Which excitation classes a density-matrix bound needs: NHS₂, (8e, 8o)

The model geometry is planar C2v, with these bond lengths in Å: each N–S 1.63; N–H 1.03. Angle: S1–N–S2 132°. H is the Coulomb Hamiltonian of 8 electrons in the 8 natural orbitals of a ¹A₁ CASSCF/cc-pVDZ solution, with 16 inner orbitals (7 a₁, 1 a₂, 2 b₁, 6 b₂) kept full. This finite model is defined by its integrals in double precision, and its lower bounds say nothing about the continuum.

Orbitals (C2v labels; main atomic weights):
1 (a₁): σ(N–S, N–H); N 2s 61%, S 3p 21%
2 (a₁): σ(N–H); N 2p 60%, H 1s 23%
3 (b₂): σ(N–S); N 2p 56%, S 3p 42%
4 (a₂): nonbonding π; S 3p 100%
5 (b₁): π*(N–S); S 3p 71%, N 2p 26%
6 (a₁): σ*(N–S, N–H); S 3p 40%, N 2p 27%
7 (b₂): σ*(N–S); S 3p 47%, N 2p 34%
8 (a₁): σ*(N–H); H 1s 43%, N 2s 26%

The determinant Φ with occupations |22220000⟩ lies at −849.9960 hartree. E is H's lowest singlet eigenvalue, in millihartree (mEh) from there, and −E will be called the correlation energy. If operators are sorted by whether each index is filled or empty in Φ, which classes tighten the lower bound?

Energy bounds are rounded outwards (lower ones down, upper ones up). The gaps and percentages that follow come from the printed numbers.

⟨H⟩ is linear in the one- and two-electron density matrices (the moments), so its minimum under conditions that every state obeys is a lower bound, here certified in interval arithmetic. The minimizing moments are called the optimum. With annihilators a, occupations n = a†a and their total N, ⟨B†B⟩ ≥ 0 for any linear combination B of monomials aa (D), a†a† (Q) or a†a (G). For aaa (T1) or a†aa (T2), the three-electron terms cancel in ⟨B†B + BB†⟩ ≥ 0. The moments are spin-invariant, and obey the sum rules ⟨X(N − 8)⟩ = ⟨XS_z⟩ = 0 for X = 1 or a†a.

Full CI (480 ¹A₁ functions) gives a state Ψ with the leading weights |22220000⟩ 0.837, |22202000⟩ 0.128, |21120110⟩ 0.0049, |22020020⟩ 0.0037, |12120011⟩ 0.0032, |20220200⟩ 0.0031 and occupations 1.985, 1.975, 1.974, 1.730, 0.270, 0.025, 0.022, 0.019. Ψ proves E ≤ −125.531 and is numerically exact, so a lower bound's gap to that is its own slack. DQG gives E ≥ −138.45 in 0.1 s, a gap of 12.919 mEh, or 10% of the correlation energy.

Write o for an annihilator on the filled orbitals 1, 2, 3 and 4, and v for one on the empty 5, 6, 7 and 8. The column Φ has ⟨B†B⟩, or ⟨B†B + BB†⟩, in Φ for a monomial B on distinct spin orbitals. Moments are uncertified. Barring one class of monomials from the B of DQG gives:
class | monomials | Φ | E ≥ without it | factor on the gap
oo (D) | C(8,2) = 28 | 1 | −141.16 | ×1.21
ov (D) | 8×8 = 64 | 0 | −139.78 | ×1.10
vv (D) | C(8,2) = 28 | 0 | −141.71 | ×1.25
o†o† (Q) | C(8,2) = 28 | 0 | −142.65 | ×1.33
o†v† (Q) | 8×8 = 64 | 0 | −139.14 | ×1.05
v†v† (Q) | C(8,2) = 28 | 1 | −142.44 | ×1.31
o†o (G) | 8×8 = 64 | 0 | −295.5 | ×13.2
o†v (G) | 8×8 = 64 | 0 | −550 | ×32.9
v†o (G) | 8×8 = 64 | 1 | −541 | ×32.2
v†v (G) | 8×8 = 64 | 0 | −237.2 | ×8.64

Without vv, the optimum violates D, for example on orbitals 4 [nonbonding π], 5 [π*(N–S)] and 7 [σ*(N–S)]. Take B₁ = a₄↓a₄↑, B₂ = a₅↓a₅↑ and B₃ = a₇↓a₇↑.
rounded mean of | Ψ | optimum
B₁†B₁ = n₄↑n₄↓ | 0.863 | 0.861
B₂†B₂ = n₅↑n₅↓ | 0.133 | 0.138
B₃†B₃ = n₇↑n₇↓ | 0.005 | 0.005
B₁†B₂ = a†₄↑a†₄↓a₅↓a₅↑ | −0.338 | −0.338
B₁†B₃ = a†₄↑a†₄↓a₇↓a₇↑ | −0.003 | −0.051
B₂†B₃ = a†₅↑a†₅↓a₇↓a₇↑ | 0.002 | −0.013
For B = B₁ + 2B₂ + 2B₃, the last column gives ⟨B†B⟩ = 0.861 + 4×0.138 + 4×0.005 − 4×0.338 − 4×0.051 − 8×0.013 = −0.227, against 0.067 in Ψ.

Without o†o†, the optimum violates Q, for example on orbitals 1 [σ(N–S, N–H)], 4 [nonbonding π] and 5 [π*(N–S)]. Take B₁ = a†₅↑a†₅↓, B₂ = a†₄↑a†₄↓ and B₃ = a†₁↑a†₁↓.
rounded mean of | Ψ | optimum
B₁†B₁ = (1−n₅↑)(1−n₅↓) = 1 − n₅↑ − n₅↓ + n₅↑n₅↓ | 0.863 | 0.865
B₂†B₂ = (1−n₄↑)(1−n₄↓) = 1 − n₄↑ − n₄↓ + n₄↑n₄↓ | 0.133 | 0.130
B₃†B₃ = (1−n₁↑)(1−n₁↓) = 1 − n₁↑ − n₁↓ + n₁↑n₁↓ | 0.002 | 0.004
B₁†B₂ = a₅↓a₅↑a†₄↑a†₄↓ = a†₄↑a†₄↓a₅↓a₅↑ | −0.338 | −0.329
B₁†B₃ = a₅↓a₅↑a†₁↑a†₁↓ = a†₁↑a†₁↓a₅↓a₅↑ | −0.012 | −0.088
B₂†B₃ = a₄↓a₄↑a†₁↑a†₁↓ = a†₁↑a†₁↓a₄↓a₄↑ | 0.005 | 0.004
For B = B₁ + 2B₂ + 2B₃, the last column gives ⟨B†B⟩ = 0.865 + 4×0.130 + 4×0.004 − 4×0.329 − 4×0.088 + 8×0.004 = −0.235, against 0.043 in Ψ.

Without o†v, the optimum violates G, for example on orbitals 3 [σ(N–S)], 4 [nonbonding π], 5 [π*(N–S)] and 6 [σ*(N–S, N–H)]. Take B₁ = a†₅↓a₄↓, B₂ = a†₄↑a₅↑ and B₃ = a†₃↑a₆↑.
rounded mean of | Ψ | optimum
B₁†B₁ = n₄↓(1−n₅↓) = n₄↓ − n₄↓n₅↓ | 0.865 | 0.779
B₂†B₂ = (1−n₄↑)n₅↑ = n₅↑ − n₄↑n₅↑ | 0.135 | 0.219
B₃†B₃ = (1−n₃↑)n₆↑ = n₆↑ − n₃↑n₆↑ | 0.003 | 0.074
B₁†B₂ = a†₄↓a₅↓a†₄↑a₅↑ = a†₄↑a†₄↓a₅↓a₅↑ | −0.338 | −0.412
B₁†B₃ = a†₄↓a₅↓a†₃↑a₆↑ = −a†₃↑a†₄↓a₆↑a₅↓ | −0.025 | −0.171
B₂†B₃ = a†₅↑a₄↑a†₃↑a₆↑ = −a†₃↑a†₅↑a₆↑a₄↑ | 0.010 | −0.044
For B = B₁ + B₂ + B₃, the last column gives ⟨B†B⟩ = 0.779 + 0.219 + 0.074 − 2×0.412 − 2×0.171 − 2×0.044 = −0.182, against 0.297 in Ψ.

Now add one three-index class to DQG. An eigenvalue is the least value of a condition's mean square over B with coefficients of norm 1, here at the DQG optimum (– if above −10⁻⁵).
class | monomials | Φ | eigenvalue | E ≥ | gap closed
ooo (T1) | C(8,3) = 56 | 1 | – | −138.45 | 0%
oov (T1) | C(8,2)×8 = 224 | 0 | −0.0079 | −133.86 | 36%
ovv (T1) | 8×C(8,2) = 224 | 0 | −0.0054 | −134.53 | 30%
vvv (T1) | C(8,3) = 56 | 1 | – | −138.45 | 0%
o†oo (T2) | 8×C(8,2) = 224 | 0 | −0.0028 | −138.24 | 1.6%
o†ov (T2) | 8×8×8 = 512 | 0 | −0.0086 | −133.08 | 42%
o†vv (T2) | 8×C(8,2) = 224 | 1 | – | −138.45 | 0%
v†oo (T2) | 8×C(8,2) = 224 | 1 | – | −138.45 | 0%
v†ov (T2) | 8×8×8 = 512 | 0 | −0.0064 | −134.30 | 32%
v†vv (T2) | 8×C(8,2) = 224 | 0 | −0.0012 | −138.40 | 0.4%

Within o†ov, the DQG optimum violates T2, for example on orbitals 1 [σ(N–S, N–H)], 4 [nonbonding π] and 8 [σ*(N–H)]. Take B₁ = a†₁↓a₈↑a₄↓ and B₂ = a†₄↑a₈↑a₁↑ (braces are anticommutators).
rounded mean of | Ψ | DQG
{B₁†, B₁} = (1−n₁↓)n₄↓n₈↑ + n₁↓(1−n₄↓)(1−n₈↑) = n₁↓ − n₁↓n₄↓ − n₁↓n₈↑ + n₄↓n₈↑ | 0.135 | 0.131
{B₂†, B₂} = n₁↑(1−n₄↑)n₈↑ + (1−n₁↑)n₄↑(1−n₈↑) | 0.003 | 0.000
{B₁†, B₂} = [n₈↑ + (1−n₈↑)]a†₄↑a†₄↓a₁↓a₁↑ = a†₄↑a†₄↓a₁↓a₁↑ | 0.005 | 0.024
In the last column B₂ has a mean square of about zero, which by Cauchy–Schwarz leaves no room for such a cross term. For B = B₁ − 4B₂, ⟨B†B + BB†⟩ = 0.131 + 16×0.000 − 8×0.024 = −0.061, against 0.143 in Ψ. Alone, this 2×2 block gives E ≥ −138.36, closing 0.7% of the gap.

Two classes in the same B also bring their cross terms. The best six of the 21 pairs within T1 or T2:
pair | their separate shares | E ≥ | gap closed
o†oo with v†ov | 1.6% and 32% | −130.76 | 60%
o†ov with v†vv | 42% and 0.4% | −130.77 | 59%
o†ov with v†ov | 42% and 32% | −130.96 | 58%
oov with vvv | 36% and 0% | −131.55 | 53%
o†ov with v†oo | 42% and 0% | −131.58 | 53%
oov with ovv | 36% and 30% | −131.88 | 51%

Across o†oo and v†ov, the DQG optimum violates T2, for example on orbitals 2 [σ(N–H)], 4 [nonbonding π], 5 [π*(N–S)] and 7 [σ*(N–S)]. Take B₁ = a†₄↓a₄↑a₂↑ and B₂ = a†₇↓a₅↑a₄↑.
rounded mean of | Ψ | DQG
{B₁†, B₁} = n₂↑n₄↑(1−n₄↓) + (1−n₂↑)(1−n₄↑)n₄↓ = n₄↓ + n₂↑n₄↑ − n₂↑n₄↓ − n₄↑n₄↓ | 0.0019 | 0.0011
{B₂†, B₂} = n₄↑n₅↑(1−n₇↓) + (1−n₄↑)(1−n₅↑)n₇↓ | 0.0003 | 0.0003
{B₁†, B₂} = −[n₄↑ + (1−n₄↑)]a†₂↑a†₇↓a₅↑a₄↓ = −a†₂↑a†₇↓a₅↑a₄↓ | 0.0001 | 0.0023
In the last column the cross term's size exceeds the Cauchy–Schwarz limit √(0.0011×0.0003) = 0.0006. For B = B₁ − B₂, ⟨B†B + BB†⟩ = 0.0011 + 0.0003 − 2×0.0023 = −0.0032, against 0.0020 in Ψ. Alone, this 2×2 block gives E ≥ −138.43, closing 0.2% of the gap.

Across o†ov and v†vv, the DQG optimum violates T2, for example on orbitals 2 [σ(N–H)], 4 [nonbonding π], 5 [π*(N–S)] and 7 [σ*(N–S)]. Take B₁ = a†₅↓a₇↑a₅↑ and B₂ = a†₂↓a₅↑a₄↑.
rounded mean of | Ψ | DQG
{B₁†, B₁} = n₅↑(1−n₅↓)n₇↑ + (1−n₅↑)n₅↓(1−n₇↑) = n₅↓ − n₅↑n₅↓ + n₅↑n₇↑ − n₅↓n₇↑ | 0.0019 | 0.0010
{B₂†, B₂} = (1−n₂↓)n₄↑n₅↑ + n₂↓(1−n₄↑)(1−n₅↑) | 0.0001 | −0.0005
{B₁†, B₂} = −[n₅↑ + (1−n₅↑)]a†₂↓a†₇↑a₅↓a₄↑ = −a†₂↓a†₇↑a₅↓a₄↑ | 0.0001 | 0.0023
The last column's −0.0005 for B₂ is already impossible, and the cross term makes it worse. For B = B₁ − B₂, ⟨B†B + BB†⟩ = 0.0010 − 0.0005 − 2×0.0023 = −0.0041, against 0.0018 in Ψ. Alone, this 2×2 block gives E ≥ −138.41, closing 0.3% of the gap.

From the best pair, classes are added according to the eigenvalue that they expose at the last optimum.
added | eigenvalue | spin-adapted operators | E ≥ | gap over −E | DQG gap closed | seconds
o†oo, v†ov | −0.010 | 280 | −130.76 | 4.2% | 60% | 0.2
o†ov | −0.0035 | 472 | −129.69 | 3.3% | 68% | 0.7
o†vv | −0.0031 | 560 | −127.261 | 1.4% | 87% | 0.7
v†vv | −0.0010 | 648 | −126.560 | 0.82% | 92% | 1.1
v†oo | −0.00057 | 736 | −125.939 | 0.33% | 97% | 1.2
ooo, oov, ovv, vvv | not calculated | 960 | −125.939 | 0.33% | 97% | 1.5

With 29% of the operators, o†oo and v†ov bring 61% of what all of T1 and T2 bring.